Free energy of the repulsive lattice gas on the square lattice

The infinite square lattice has a site at each integer (x,y). Bonds join sites that differ by (1,0) or (0,1). Each site holds n = 0 or 1 particles. The Boltzmann weight has a factor (1/6)^(nᵢnⱼ) for each bond. Z sums these weights on a box of N sites with free boundaries. Bound p = lim (ln Z)/N, which is −βf per site.

Bounds are rounded outwards (lower ones down, upper ones up). Gaps and percentages come from the printed numbers, unless stated otherwise.

Label sublattices by x + y mod 2, and give the states 0, 1 independent probabilities (16/17, 1/17) on sublattice 0; (3/5, 2/5) on sublattice 1. By Gibbs–Bogoliubov, p is at least any state's entropy plus its mean log weight, here 0.4484 + (4/85) ln(1/6), so p ≥ 0.3640.

Order the sites by y, then x, and write the weight as a product of one factor W per site, which depends on that site and on a few earlier ones, its shield. Summing over the last site turns its W into a number R(shield), and so on backwards, so each site multiplies Z by between min R and max R. Moving a positive factor from some sites in one W to their translates in another leaves p unchanged, and can make R more even. Site 0 is the origin, and its shield is the first k of 1, 2, … = (−1,0), (0,−1), (1,−1), (2,−1), (3,−1), (−2,0), (4,−1), (−3,0), (5,−1), (−4,0), (6,−1), (−5,0).

With nothing moved, only the sites that interact with site 0 matter.
W = (1/6)^(n₀n₁ + n₀n₂), so R(00) = 2, R(01) = R(10) = 1 + 1/6 = 7/6, R(11) = 1 + 1/36 = 37/36.
Hence 37/36 ≤ e^p ≤ 2, and 0.027 ≤ p ≤ 0.694.

At k = 2, move factors from 1 to 0 and 2 to 0.
W = (1/6)^(n₀n₁ + n₀n₂) · (11/14)^(2n₀ − n₁ − n₂), so R(00) = 1 + 0.617 = 1.617, R(01) = R(10) = 1.273 + 0.131 = 1.404, R(11) = 1.620 + 0.028 = 1.648.
Hence, rounding outwards, 1.403 ≤ e^p ≤ 1.648, and 0.338 ≤ p ≤ 0.500.

At k = 3, move factors from 1 to 0; 2 to 0; 3 to 0; 1,2 to 0,3 and 2,3 to 1,0.
W = (1/6)^(n₀n₁ + n₀n₂) · (24/35)^(n₀ − n₁) · (5/7)^(n₀ − n₂) · (33/31)^(n₀ − n₃) · (38/29)^(n₀n₃ − n₁n₂) · (26/27)^(n₀n₁ − n₂n₃), so R(000) = 1.521, R(001) = 0.939 + 0.642 = 1.581, R(010) = 1.522, R(011) = 1.521, R(100) = 1.580, R(101) = 1.370 + 0.150 = 1.520, R(110) = 1.580, R(111) = 1.548.
Hence, rounding outwards, 1.520 ≤ e^p ≤ 1.582, and 0.418 ≤ p ≤ 0.459.

Next, arbitrary moved factors are optimized for each side separately, the lower one by a local search. The upper bound is then the Markov entropy decomposition, which replaces the entropy per site by that of a site given its shield. Gaps are relative to Δ = p + 0.2027, the gain over uniformly random states, which is 0.637 at the midpoint of the best bounds.
k | shield states | p ≥ | p ≤ | gap/Δ | time
2 | 4 | 0.414 | 0.486 | 11% | 0.09 s
3 | 8 | 0.419 | 0.439 | 3.1% | 0.1 s
4 | 16 | 0.4314 | 0.4373 | 0.93% | 0.1 s
5 | 32 | 0.4317 | 0.4372 | 0.86% | 0.1 s
6 | 64 | 0.4330 | 0.4346 | 0.25% | 0.1 s
8 | 256 | 0.43378 | 0.43420 | 0.066% | 0.2 s
10 | 1,024 | 0.43387 | 0.43400 | 0.020% | 2 s
12 | 4,096 | 0.433932 | 0.433968 | 0.0057% | 28 s

Adding (1,−1) at k = 3 divides the gap by 3.6, while adding (3,−1) at k = 5 removes 6.8% of it. The Bethe approximation, 0.4308, lies 0.49% of Δ below the best lower bound. At k = 8, the upper bound is 0.694 with nothing moved, 0.4860 with one-site factors, 0.43559 with pairs, 0.43421 with triples and 0.43420 with four-site factors, as with all factors. Leaving one site that doesn't interact with site 0 out of the k = 8 shield raises the unrounded upper bound by these shares of Δ: (1,−1) 5.6%, (2,−1) 0.64%, (3,−1) 0.47%, (−2,0) 0.47%, (4,−1) 0.011%, (−3,0) 0.043%.

The local distribution that attains the k = 12 upper bound has, uncertified, ⟨nᵢnⱼ⟩ = 0.015 and ⟨nᵢ⟩ = 0.247, against 0.024 and 0.229 in the product state. With an added weight w^(nᵢ) for each site, w = 50/51 gives p ≤ 0.429095 and w = 51/50 gives p ≤ 0.438876. As p is convex in ln w, with slope ⟨nᵢ⟩, chords to p ≥ 0.433932 prove 0.2442 ≤ ⟨nᵢ⟩ ≤ 0.2497, averaged over sites.